A lower bound from overlapping impurity models for a C₁₅H₁₁ radical with three hexagons in the Hubbard model

The molecule is C₁₅H₁₁, with the SMILES [CH2]c1c2ccccc2cc2ccccc12. Its 15 carbons, numbered in that order, have one π orbital each, and the 17 bonds are 1–2–…–15, 2–15, 3–8 and 10–15. The Hamiltonian is H = −t Σ hᵢⱼ + U Σ nᵢ↑nᵢ↓, where hᵢⱼ = Σσ (c†ᵢσ cⱼσ + h.c.) hops along a bond. Here t = 1 and U = 2, so energies are in units of t.

We bound E₀, the lowest energy of this finite lattice model with 15 π electrons, by writing H as small impurity models plus free electrons.

Bounds are rounded outwards (lower ones down, upper ones up). Gaps and their percentages come from the printed numbers.

The Hückel levels are ±2.460, ±2, ±1.576, ±1.414, ±1 (twice), ±0.683 and 0, so 15 free electrons leave an open shell, with one in the orbital at 0. The best determinant found gives −12.970 and a matrix-product state of bond dimension 320 gives E₀ ≤ −13.866. The difference, 0.896, serves as the correlation energy.

Let P be the spin-summed density matrix of free electrons at a temperature τ. For τ = 0.5, the best of seven tried for single atoms, the chemical potential is 0.00 and the occupations, each rounded from its full value, are 1.99, 1.96, 1.92, 1.89, 1.76 (×2), 1.59, 1.00, 0.41, 0.24 (×2), 0.11, 0.08, 0.04 and 0.01. In P, atom i is tied to just one other orbital, its bath fᵢ ∝ Σ Pᵢⱼcⱼ over j ≠ i. Since 2n↑n↓ = (n − 1)² + (n − 1), we take from H, for each atom, the two-orbital piece (nᵢ − 1)² − vΣσ(c†ᵢσfᵢσ + h.c.), with fᵢ normalized. What remains has no interaction, and the lowest energies of all the parts add up to a lower bound, although the fᵢ overlap. A piece's lowest energy is 0.5 − √(0.25 + 4v²). Below, fᵢ is row i of 100P, rounded and without its smallest entries, for the first of the equivalent atoms; v is tuned; and the slack is the piece's mean in the symmetry-averaged trial state less its bound.

atoms | fᵢ ∝ | v | energy ≥ | slack
1 | 60c₂ − 9c₄ − 9c₁₄ − 6c₈ − 6c₁₀ + 3c₆ + 3c₁₂ | 0.28 | −0.2508 | 0.099
2 | 60c₁ + 44c₃ + 44c₁₅ − 12c₉ − 6c₅ − 6c₁₃ − 3c₇ − 3c₁₁ | 0.61 | −0.8185 | 0.066
3, 15 | 53c₄ + 47c₈ + 44c₂ − 15c₆ − 11c₁₀ − 5c₁₄ + 3c₁₂ | 0.53 | −0.6721 | 0.086
4, 14 | 58c₅ + 53c₃ − 17c₇ − 9c₁ − 5c₁₅ − 4c₉ | 0.51 | −0.6360 | 0.051
5, 13 | 58c₄ + 57c₆ − 15c₈ − 6c₂ + 4c₁₀ | 0.47 | −0.5648 | 0.068
6, 12 | 59c₇ + 57c₅ − 15c₃ − 7c₉ + 3c₁ + 3c₁₅ | 0.54 | −0.6902 | 0.047
7, 11 | 59c₆ + 51c₈ − 17c₄ − 7c₁₀ − 3c₂ | 0.43 | −0.4948 | 0.074
8, 10 | 52c₉ + 51c₇ + 47c₃ − 15c₅ − 11c₁₅ − 7c₁₁ − 6c₁ + 4c₁₃ | 0.69 | −0.9678 | 0.050
9 | 52c₈ + 52c₁₀ − 12c₂ − 7c₆ − 7c₁₂ − 4c₄ − 4c₁₄ | 0.35 | −0.3603 | 0.134

The 15 pieces add up to at least −9.481. H's one-body matrix less theirs has eigenvalues e = ±1.196, ±0.776, ±0.450, ±0.333, ±0.084, ±0.001 (twice) and 0, and the remainder is Σ e(n − 1) over those orbitals. With 15 electrons Σ e(n − 1) is at least −5.683, so E₀ ≥ −5.683 − 9.481 = −15.164. The 15 pieces' slacks add up to 1.051, which is 81% of the 1.298 between this and the upper bound.

With P unrounded, τ sets how far the baths reach. A piece can also be a bond with its baths (orthogonalized to it and each other), any one-body terms and tuned shares of U. Each bound is found and verified in about 0.2 s for atoms and 0.7 s for bonds, and gaps are shares of the correlation energy.

τ | neighbours' share of Σ Pᵢⱼ², i ≠ j | E₀ ≥ from 15 atoms | gap | E₀ ≥ from 17 bonds | gap
0.1 | 88% | −15.362 | 167% | −14.606 | 83%
0.2 | 89% | −15.313 | 161% | −14.571 | 79%
0.3 | 91% | −15.225 | 152% | −14.504 | 71%
0.5 | 95% | −15.156 | 144% | −14.422 | 62%
0.7 | 97% | −15.232 | 152% | −14.397 | 59%
1 | 99% | −15.420 | 173% | −14.442 | 64%
2 | 99.9% | −15.767 | 212% | −14.605 | 82%

At τ = 0.7, the 24 connected triples with their baths (up to six orbitals, 39 s) give E₀ ≥ −14.194, a gap of 37%. Without baths, the bounds and gaps are −20.265 (714%) for atoms, −18.487 (516%) for bonds, −16.348 (277%) for triples and −15.007 (127%) for connected sets of four. At best, −14.194 ≤ E₀ ≤ −13.866. At other U, the best of those temperatures give:

U | best determinant | E₀ ≤ | τ | E₀ ≥ from atoms | gap | τ | E₀ ≥ from bonds | gap
0.5 | −18.416 | −18.476 | 0.2 | −18.776 | 500% | 0.2 | −18.621 | 242%
1 | −16.577 | −16.812 | 0.3 | −17.422 | 260% | 0.3 | −17.105 | 125%
4 | −7.844 | −9.514 | 1 | −11.803 | 137% | 1 | −10.335 | 49%
8 | −4.159 | −5.364 | 2 | −7.660 | 191% | 2 | −6.098 | 61%